Ground-state phase diagram of the Ising model on the stretched triangular lattice

The infinite stretched triangular lattice consists of the integer points (x, y) with x + y even, with metric R² = x² + 5y². Each site has a spin σ = ±1, and H = Σ J σᵢσⱼ, counting each pair once, with couplings labelled by symmetry class.

class | R² | example | pairs per site
1 | 4 | (0,0) to (2,0) | 1
2 | 6 | (0,0) to (1,1) | 2
3 | 14 | (0,0) to (3,1) | 2
7 | 30 | (0,0) to (5,1) | 2

Bound the ground-state energy per site, E₀, for all real J₁, J₂, J₃ and J₇.

With spatial averages C = ⟨σᵢσⱼ⟩, the energy per site is E = J₁C₁ + 2J₂C₂ + 2J₃C₃ + 2J₇C₇. An inequality that holds in every state of a small cluster can be averaged over all the cluster's symmetry images. That makes it a linear constraint on these moments in any configuration, periodic or not. Below, a, b, c, … are the values on a cluster's sites, in order, and brackets give the classes of their pairs.

On the triangle a (−2,0), b (0,0), c (1,1) [ab in class 1; bc in 2; ac in 3], ⟨(a−b+c)²⟩ = 3 − 2C₁ − 2C₂ + 2C₃ ≥ 1, as the sum is odd, so L₁ = 1 − C₁ − C₂ + C₃ ≥ 0.
On the triangle a (0,0), b (2,0), c (−3,1) [ab in 1; ac in 3; bc in 7], (b+c−a)² ≥ 1 gives L₂ = 1 − C₁ − C₃ + C₇ ≥ 0.
On the sites of L₂, (a−b+c)² ≥ 1 gives L₃ = 1 − C₁ + C₃ − C₇ ≥ 0.
On the sites of L₁, (b+c−a)² ≥ 1 gives L₄ = 1 − C₁ + C₂ − C₃ ≥ 0.
On (0,0), (2,0), (1,1) [ab in 1; ac, bc in 2], (a+b−c)² ≥ 1 gives L₅ = 1 + C₁ − 2C₂ ≥ 0.
On the sites of L₁, (a+b−c)² ≥ 1 gives L₆ = 1 + C₁ − C₂ − C₃ ≥ 0.
On the sites of L₂, (a+b−c)² ≥ 1 gives L₇ = 1 + C₁ − C₃ − C₇ ≥ 0.
On the sites of L₂, (a+b+c)² ≥ 1 gives L₈ = 1 + C₁ + C₃ + C₇ ≥ 0.
On the sites of L₁, (a+b+c)² ≥ 1 gives L₉ = 1 + C₁ + C₂ + C₃ ≥ 0.
On the sites of L₅, (a+b+c)² ≥ 1 gives L₁₀ = 1 + C₁ + 2C₂ ≥ 0.
On (−4,0), (0,0), (1,1) [bc in 2; ab in a further class 4, with R² = 16; ac in 7], (a−b+c)² ≥ 1 gives 1 − C₂ + C₇ − C₄ ≥ 0. On a (−2,0), b (0,0), c (2,0), d (−1,1), e (1,1) [ab, bc, de in 1; ad, bd, be, ce in 2; ae, cd in 3; ac in 4], ⟨(a+b+c−d−e)²⟩ = 5 + 6C₁ − 8C₂ − 4C₃ + 2C₄ ≥ 1, so 2 + 3C₁ − 4C₂ − 2C₃ + C₄ ≥ 0. Adding these two cancels C₄ and leaves L₁₁ = 3 + 3C₁ − 5C₂ − 2C₃ + C₇ ≥ 0.
On (−4,0), (0,0), (1,1) [bc in 2; ab in 4; ac in 7], (b+c−a)² ≥ 1 gives 1 + C₂ − C₇ − C₄ ≥ 0. On a (−2,0), b (0,0), c (2,0), d (−1,1), e (1,1) [ab, bc, de in 1; ad, bd, be, ce in 2; ae, cd in 3; ac in 4], ⟨(a+b+c+d+e)²⟩ = 5 + 6C₁ + 8C₂ + 4C₃ + 2C₄ ≥ 1, so 2 + 3C₁ + 4C₂ + 2C₃ + C₄ ≥ 0. Adding these two cancels C₄ and leaves L₁₂ = 3 + 3C₁ + 5C₂ + 2C₃ − C₇ ≥ 0.

These enclose a polytope with 9 vertices. As E is linear, its least value at a vertex bounds E₀ from below.

vertex | k with Lₖ = 0 | C₁ | C₂ | C₃ | C₇ | E
I | 1, 2, 3, 4, 5, 6, 7, 11 | 1 | 1 | 1 | 1 | J₁ + 2J₂ + 2J₃ + 2J₇
II | 1, 2, 3, 4, 8, 9, 10, 12 | 1 | −1 | −1 | −1 | J₁ − 2J₂ − 2J₃ − 2J₇
III | 5, 6, 7, 8, 9, 10, 11, 12 | −1 | 0 | 0 | 0 | −J₁
IV | 2, 4, 6, 7, 10 | −1/3 | −1/3 | 1 | −1/3 | (6J₃ − J₁ − 2J₂ − 2J₇)/3
V | 3, 4, 7, 10, 12 | 1/5 | −3/5 | 1/5 | 1 | (J₁ − 6J₂ + 2J₃ + 10J₇)/5
VI | 3, 5, 7, 9, 12 | −3/5 | 1/5 | −3/5 | 1 | (2J₂ + 10J₇ − 3J₁ − 6J₃)/5
VII | 1, 3, 5, 8, 9 | −1/3 | 1/3 | −1 | 1/3 | (2J₂ + 2J₇ − J₁ − 6J₃)/3
VIII | 1, 2, 5, 8, 11 | 1/5 | 3/5 | −1/5 | −1 | (J₁ + 6J₂ − 2J₃ − 10J₇)/5
IX | 2, 6, 8, 10, 11 | −3/5 | −1/5 | 3/5 | −1 | (6J₃ − 3J₁ − 2J₂ − 10J₇)/5

Periodic structures realize these:
I: σ = +1 everywhere.
II: σ = −1 only where x ≡ 0 mod 2 (2-site cell).
III: σ = −1 only where x − y ≡ 0 mod 4 (2-site cell).
IV: σ = −1 only where x ≡ 0 mod 3 (3-site cell).
V: σ = +1 only where x ≡ 0, 2 mod 5 (5-site cell).
VI: σ = −1 only where x ≡ 0, 1 mod 5 (5-site cell).
VII: σ = −1 only where x ≡ 0, 1, 2 mod 6 (6-site cell).
VIII: σ = −1 only where x ≡ 0, 1, 2, 3, 4 mod 10 (10-site cell).
IX: σ = −1 only where x ≡ 0, 1, 3, 4, 7 mod 10 (10-site cell).

As all 9 are realized, the bound is always exact. A realized vertex is a ground state wherever no adjacent vertex (in brackets) is lower, for example:
VII: J₁ + J₂ + 3J₃ + J₇ ≥ 0 (I), J₁ ≥ 2J₂ + 2J₇ (II), 3J₃ ≥ J₁ + J₂ + J₇ (III), 3J₃ + 5J₇ ≥ J₁ + J₂ (VI), J₁ + J₂ + 3J₃ ≥ 5J₇ (VIII).
VIII: J₁ + J₂ + 3J₃ + 5J₇ ≥ 0 (I), J₁ ≥ 4J₂ + 2J₃ (II), J₃ + 5J₇ ≥ 3J₁ + 3J₂ (III), 5J₇ ≥ J₁ + J₂ + 3J₃ (VII), 2J₃ ≥ J₁ + 2J₂ (IX).
IX: 2J₁ + 3J₂ + J₃ + 5J₇ ≥ 0 (I), J₁ ≥ J₂ + 2J₃ (II), J₂ + 5J₇ ≥ J₁ + 3J₃ (III), J₁ + 3J₃ + 5J₇ ≥ J₂ (IV), J₁ + 2J₂ ≥ 2J₃ (VIII).

The last table starts from the box in which each moment has its own range, and admits the Lₖ by cluster size. It counts the region's vertices and those that a structure realizes. The searches whose results were kept took 0.7 s.

inequalities | vertices | realized | relative volume
none | 16 | 2 | 9.38
up to 3 sites | 11 | 9 | 1.04
up to 5 sites | 9 | 9 | 1.00